First hole band in a continuum model of twisted bilayer MoTe₂ at 2.5°, with a 10 meV bias

Take a moiré period of 8.1 nm and a mass of 0.6 mₑ, rounded so that a wave p = (h, j), in reciprocal vectors 60° apart, costs 51|p|² = 51(h² + hj + j²) meV. Summing over g = (1, 0), (−1, 1), (0, −1), and with illustrative couplings, one valley's holes see −22 Σ cos(g·r + 90°) + 5 in layer 1 and −22 Σ cos(g·r − 90°) − 5 in layer 2. Tunnelling out of layer 2 multiplies by −18 Σ exp(iq·r), over q = (−1/3, −1/3), (2/3, −1/3), (−1/3, 2/3). Bloch vector k has p = k + G + K in layer 1 and k + G − K in layer 2, with K = (1/3, 1/3). G is any reciprocal vector. With bands E₁(k) ≤ E₂(k) ≤ …, bound the first one's width W and the gap Δ = min E₂ − max E₁, and test whether the band is topological.

Bounds not marked as approximate are rounded outwards (lower ones down, upper ones up), scaled squared distances up and margins down. Percentages and bounds on W and Δ come from the printed numbers.

The potential is at least −62.2 and the tunnelling at most 54 in norm, so H ≥ 51|p|² − 116.2. Using that on the waves beyond a cutoff, in the Schur complement, gives a lower matrix to set against Ritz's. At Γ and ±K, combine each wave with its turns by 120°, which takes (1, 0) to (−1, 1), and by 240°, weighted by 1, ωᵐ and ω²ᵐ, with ω = exp(2πi/3). H conserves this rotation index m, and the waves with |p|² ≤ 1/3 give these small matrices:

k | m | layer: diagonal entry | size of coupling | lowest level ≤ | with more waves
Γ | 0 | 1: 17 + 5 − 22 cos 90° = 22; 2: 17 − 5 − 22 cos 90° = 12 | 36 | −19.34 | [−24.00, −23.99]
Γ | 1 | 1: 17 + 5 − 22 cos 210° ≈ 41.053; 2: 17 − 5 − 22 cos 210° ≈ 31.053 | 18 | 17.38 | [−3.21, −3.20]
Γ | 2 | 1: 17 + 5 − 22 cos 330° ≈ 2.95; 2: 17 − 5 − 22 cos 330° ≈ −7.05 | 18 | −20.73 | [−23.01, −23.00]
K | 0 | 1: 17 + 5 − 22 cos 90° = 22; 2: −5 | 18√3 | −25.47 | [−33.14, −33.13]
K | 1 | 1: 17 + 5 − 22 cos 330° ≈ 2.95 | – | 2.95 | [−11.48, −11.47]
K | 2 | 1: 17 + 5 − 22 cos 210° ≈ 41.053 | – | 41.06 | [4.27, 4.28]
−K | 0 | 1: 5; 2: 17 − 5 − 22 cos 90° = 12 | 18√3 | −22.87 | [−29.95, −29.94]
−K | 1 | 2: 17 − 5 − 22 cos 330° ≈ −7.05 | – | −7.05 | [−19.83, −19.82]
−K | 2 | 2: 17 − 5 − 22 cos 210° ≈ 31.053 | – | 31.06 | [1.99, 2.00]

In the whole zone |k| ≤ 1/√3, and one lower matrix serves for all levels below −10 if the omitted waves lie higher:

waves | omitted waves at least | upper − lower for E₁ and E₂ at the corners
24 | 51(√(13/3) − 1/√3)² − 116.2 ≈ −1 | up to about 44
42 | 51(√(19/3) − 1/√3)² − 116.2 ≈ 76 | up to about 0.094
72 | 51(√(31/3) − 1/√3)² − 116.2 ≈ 238 | up to about 0.00041

The rotations and a mirror with complex conjugation leave 1/6 of the zone, a triangle with corners Γ = (0, 0), K′ = (2/3, −1/3) and K = (1/3, 1/3) (K′ is equivalent to −K). Cut it into cells, and let μ ≤ E₁ be the lower matrix's least eigenvalue. For any point c, μ − 51|k − c|² is concave in k, so its least value at the corners bounds the whole cell. With rounded entries, four triangles give E₁ ≥ −34.71:

corners | μ there | c | 51 × squared distance to c | least difference
Γ, (1/3, −1/6), (1/6, 1/6) | −24.00, −29.04, −30.61 | (0.22, 0.06) | 3.33, 1.97, 0.44 | −31.05
(1/6, 1/6), (1/3, −1/6), K | −30.61, −29.04, −33.14 | (0.33, 0.16) | 1.31, 5.39, 1.57 | −34.71
(1/3, −1/6), (1/2, 0), K | −29.04, −31.36, −33.14 | (0.33, 0.16) | 5.39, 1.40, 1.57 | −34.71
(1/3, −1/6), K′, (1/2, 0) | −29.04, −29.95, −31.36 | (0.54, −0.11) | 2.94, 1.92, 0.48 | −31.98

From above, freeze each cell's lowest state at its centre. Its energy is convex in k, so the corners prove E₁ ≤ −23.03:

corners | frozen state's energy there
Γ, (1/6, −1/12), (1/6, 1/6) | −23.03, −25.69, −29.36
(1/6, −1/12), (1/3, −1/6), (1/6, 1/6) | −26.23, −27.79, −28.41
(1/6, 1/6), (1/3, −1/6), K | −30.32, −24.94, −31.53
(1/3, −1/6), K′, K | −27.15, −25.86, −27.75

E₂ is bounded from below like E₁, after adding to the lower matrix a large multiple of the projector on the centre's lowest state, which has rank one. Conversely, E₁ ≤ −33.138 at K, E₁ ≥ −23.998 at Γ and E₂ ≤ −23.008 at Γ, so Δ ≤ 0.990 and W ≥ 9.140. The slack is the distance to that, as a share of it. Now bisect the worst cell repeatedly, each half keeping its parent's bound if that is better. Here the corner values and distances aren't rounded.

triangles, at most | min E₁ ≥ | max E₁ ≤ | min E₂ ≥ | W ≤ | slack | time
4 | −34.61 | −23.03 | −23.42 | 11.58 | 27% | 0.2 s
16 | −33.149 | −23.994 | −23.015 | 9.155 | 0.16% | 0.7 s

So 9.140 ≤ W ≤ 9.155 and 0.979 ≤ Δ ≤ 0.990 meV. The band is isolated, with Δ/W ≥ 0.10, and has m = 0, 0 and 0 at Γ, K and −K. Up to sign, their sum is the Chern number modulo 3, so that is a multiple of 3, perhaps zero.

As the bias (half of which is added to layer 1, and half taken from the last layer) varies from its 10 meV, these are the lowest state's m and the least margin by which it lies below the next:

bias | Γ | K | −K
0 | 0, by 1.8 | 0, by 15 | 0, by 15
5 | 0, by 1.6 | 0, by 18 | 0, by 12
15 | 0, by 0.040 | 0, by 24 | 0, by 7.6
40 | 2, by 5.5 | 0, by 34 | 1, by 1.9
80 | 2, by 11 | 0, by 38 | 1, by 10

So bands 1 and 2 touch at Γ and −K between 15 and 40.